Deep tunnelling of CD₃ in methoxyallene

The CD₃ group of methoxyallene (SMILES C=C=COC), with the dihedral C–C–O–C near 160°, turns about its C–O bond. In cm⁻¹, on 2π-periodic functions,

H = −3.74 d²/dφ² + V, V = 613(1 − cos 3φ)/2 − 31(1 − cos 6φ)/2.

V was fitted to MP2/def2-TZVP energies along a relaxed scan, and F = 3.74 comes from the reduced moment of inertia; the rounded numbers define H.

The ground state, of energy E₀, has period 2π/3. The lowest level whose state gains a phase exp(2πi/3) over that angle lies higher by δ. Bound δ without subtracting two energies. All claims are about this model, not about experiment.

Bounds on E₀, δ and the integrals M and R are rounded outwards (lower ones down, upper ones up), but the tabulated q± and ψ± to the nearest. Ratios, percentages and bounds on δ come from the printed numbers.

Put θ = 3φ, let ψ be the ground state, and write M = ∫ψ² dθ and R = ∫ψ⁻² dθ over one period. Write the other state as fψ, with f(θ + 2π) = exp(2πi/3)f(θ). Then δ = min 33.66∫ψ²|f′|²/∫ψ²|f|². Over any period f changes by √3|f|, so by Cauchy–Schwarz 3|f|² ≤ R∫ψ²|f′|², and δ ≥ 100.98/(MR). Since 4·31 < 613, V rises all the way from θ = 0 to π, and ψ falls. Now try f = 1 + (exp(2πi/3) − 1)t, with t(θ) = R⁻¹∫₀^θ ψ⁻². It has |f|² = 1 − 3t(1 − t), and ψ²t ≤ θ/R up to π, so ∫ψ²|f|² ≥ M − 3π²/R and δ ≤ 100.98/(MR − 3π²).

A rough E₀ is enough. With c = cos θ, exp(1.8c) has local energy 166.4416 − 245.912c + 140.0584c² ≥ 58.4, which is Barta's lower bound. The state cos^8(θ/2) has ⟨c⟩ = 8/9 and energy 33.66·8²/60 + 613/18 − 31·17/(9·10) ≈ 35.90 + 34.06 − 5.86. So 58.4 ≤ E₀ ≤ 64.2.

Start at the barrier top with ψ = 1, ψ′ = 0, and follow ψ″ = qψ, q = (V − E₀)/33.66, into the well. By Sturm's comparison a larger q makes ψ larger. On 6 steps of 30°, use q₊ = (max V − 58.4)/33.66 or q₋ = (min V − 64.2)/33.66, with values of ψ± at each step's end:

θ | V | q₋ | q₊ | ψ₋ | ψ₊
180° to 150° | 613.0 to 564.2 | 14.85 | 16.48 | 3.83 | 4.25
150° to 120° | 564.2 to 436.5 | 11.06 | 15.03 | 23.1 | 32.6
120° to 90° | 436.5 to 275.5 | 6.277 | 11.23 | 99.0 | 203
90° to 60° | 275.5 to 130.0 | 1.955 | 6.450 | 271 | 883
60° to 30° | 130.0 to 33.3 | −0.9176 | 2.127 | 456 | 2470
30° to 0° | 33.3 to 0.0 | −1.907 | −0.7453 | held | 4280

The first entries are cosh(3.854π/6) and cosh(4.059π/6). ψ₋ is held constant from the step on which it would turn down, since the true ψ keeps rising. Integrating exactly, M ≤ 2∫ψ₊² ≤ 1.59×10⁷ and R ≤ 2∫ψ₋⁻² ≤ 0.521, which already proves δ ≥ 1.21×10⁻⁵ cm⁻¹. The table refines the steps, and its starred rows use 63.397 ≤ E₀ ≤ 63.4, from 9 plane waves and a Schur complement.

steps | M | R | δ | upper/lower | time
6 | [404000, 1.59×10⁷] | [0.493, 0.521] | [1.21×10⁻⁵, 0.000508] | 42 | <1 ms
20 | [1560000, 5260000] | [0.4941, 0.5006] | [3.83×10⁻⁵, 0.000132] | 3.4 | 2 ms
100 | [2390000, 3520000] | [0.4949, 0.4984] | [5.75×10⁻⁵, 8.54×10⁻⁵] | 1.49 | 8 ms
500 | [2600000, 3240000] | [0.4952, 0.4981] | [6.25×10⁻⁵, 7.85×10⁻⁵] | 1.26 | 40 ms
2500 | [2640000, 3190000] | [0.4952, 0.4980] | [6.35×10⁻⁵, 7.73×10⁻⁵] | 1.22 | 200 ms
2500* | [2712000, 2736000] | [0.497566, 0.497596] | [7.417×10⁻⁵, 7.484×10⁻⁵] | 1.0090 | 200 ms
20000* | [2722400, 2725600] | [0.4975786, 0.4975834] | [7.4457×10⁻⁵, 7.4548×10⁻⁵] | 1.0012 | 1.4 s

At 2500 steps the rough E₀ accounts for 95% of ln(upper/lower). In the end E₀ is known to 0.003 cm⁻¹ and δ to 9.1×10⁻⁸, or 0.12% of itself; subtraction would need both levels to 10 digits (uncertified, it gives 7.4500×10⁻⁵). Half a tunnelling period of the CD₃ group in methoxyallene is about 2.2×10⁻⁷ s. Mathieu's deep-well formula 201.96·√(2/π)·s^(3/4)·exp(−4√s), with s = 613/33.66 ≈ 18.2115 and the term −31(1 − cos 6φ)/2 ignored, gives 5.48×10⁻⁵, or 0.736 times the lower bound.

Gaps and ratios use the printed bounds unless stated. Intermediate decimals and uncertified values are each rounded from full precision. The final bounds are the row with 20000 steps, and the worked staircase is the first row.